Random springs in a harmonic chain with third neighbours: the zero-point energy

Atoms of mass 1 on the infinite chain with third neighbours (short bonds join i to i + 1, and long bonds i to i + 3) have one displacement x each. A site has 2 short bonds and 2 long bonds. A bond costs ½K(x_i − x_j)², with K = 2 (short) and 1 (long). Independently, with probability 2/3, each short bond has its stiffness multiplied by 9.
Bound the quantum ground-state energy per atom, e, with ħ = 1.

Bounds and ranges, including those in percent, are rounded outwards (lower ends down, upper ends up). Gaps and other percentages come from the printed bounds.

Let ξ = 1 or 9 be the factor on a short bond's stiffness, so that ξ_k = ⟨ξᵏ⟩ = 19/3, 163/3, 1459/3, 13123/3. With D the force-constant matrix in mass-weighted coordinates, e = ½ tr √D per atom. This is 1.1579 to 1.1580 if every ξ = 1, and 2.8098 to 2.8100 if every ξ = 9. It is jointly concave in the ξ's and, as a trace norm, jointly convex in their square roots. By Jensen's inequality, the uniform crystal with ξ = 19/3 gives e ≤ 2.394, and that with ξ = 49/9 = ⟨√ξ⟩² gives e ≥ 2.236. Raising one ξ lowers D^(−1/2), and with it the slope of e in any other, so e is also concave in the probability. Two pure domains thus give e ≥ 1/3 × 1.1579 + 2/3 × 2.8098 ≥ 2.259.

At most μ₀ = 1 mode per atom can have ω > 0. The moments μ_k = tr Dᵏ per atom are sums over closed walks on the springs. Staying on one has the weight K(1/m_i + 1/m_j), and stepping to another at the same atom ±K/m. Using one short bond j times brings a factor ξ_j:
μ₁ = 2 + 4ξ₁ = 82/3
μ₂ = 6 + 16ξ₁ + 16ξ₂ + 8ξ₁² = 11678/9
μ₃ = 20 + 72ξ₁ + 96ξ₂ + 48ξ₁² + 64ξ₃ + 96ξ₁ξ₂ = 215332/3
μ₄ = 70 + 320ξ₁ + 512ξ₂ + 352ξ₁² + 512ξ₃ + 768ξ₁ξ₂ + 64ξ₁³ + 256ξ₄ + 512ξ₁ξ₃ + 288ξ₂² + 64ξ₁²ξ₂ = 115022882/27

Now 2e sums ω over the modes, and μ_k sums ω²ᵏ. By Hölder's inequality, e ≤ ½√(μ₀μ₁) ≤ 2.6141 and e ≥ ½√(μ₁³/μ₂) ≥ 1.9835. Polynomials that are nonnegative for ω ≥ 0 and have no odd power beyond ω, summed over the modes, do better:
(ω − 3)²(ω − 8)²(ω² + 22ω + 145) = ω⁶ − 170ω⁴ + 13465ω² − 63888ω + 83520 ≥ 0, so 127776e ≤ 83520μ₀ + 13465μ₁ − 170μ₂ + μ₃, or e ≤ 2.3695.
ω(ω − 5)²(ω − 8)²(209ω³ + 5434ω² + 50441ω + 175760) = 209ω⁸ − 38802ω⁶ + 2673089ω⁴ − 102084800ω² + 281216000ω ≥ 0, so 562432000e ≥ 102084800μ₁ − 2673089μ₂ + 38802μ₃ − 209μ₄, or e ≥ 2.1630.

Such polynomials with n double roots need the moments up to μ_2n, and the best roots are Gauss nodes. The moments are exact, from an expansion in the fluctuations of ξ with the listed number of terms.
n | μ_2n/μ_(2n−1) | terms | e ≥ | e ≤ | gap/upper bound | seconds from n − 1 to n
2 | 59.4 | 46 | 2.166 | 2.365 | 8.4% | 0.003
3 | 63.7 | 178 | 2.232 | 2.323 | 3.9% | 0.003
4 | 66.1 | 612 | 2.257 | 2.310 | 2.3% | 0.005
5 | 67.6 | 1948 | 2.269 | 2.304 | 1.5% | 0.01
6 | 68.6 | 5948 | 2.2740 | 2.2990 | 1.1% | 0.03
8 | 70.0 | 51453 | 2.2807 | 2.2948 | 0.61% | 0.2
10 | 70.9 | 417864 | 2.2840 | 2.2931 | 0.40% | 3
12 | 71.5 | 3276810 | 2.2856 | 2.2920 | 0.28% | 32
In all, 2.2856 ≤ e ≤ 2.2920.

The random mixture lies 1.1% to 1.5% above two pure domains. At other probabilities, with n = 11:
probability | μ₁ | μ₂ | e ≥ | e ≤ | excess over domains
0.1 | 9.2 | 204.72 | 1.3302 | 1.3368 | 0.5% to 1.1%
0.25 | 14 | 462 | 1.5901 | 1.5976 | 1.2% to 1.8%
0.5 | 22 | 942 | 2.0122 | 2.0201 | 1.4% to 1.9%
0.75 | 30 | 1486 | 2.4184 | 2.4257 | 0.8% to 1.3%
0.9 | 34.8 | 1843.12 | 2.6535 | 2.6600 | 0.3% to 0.6%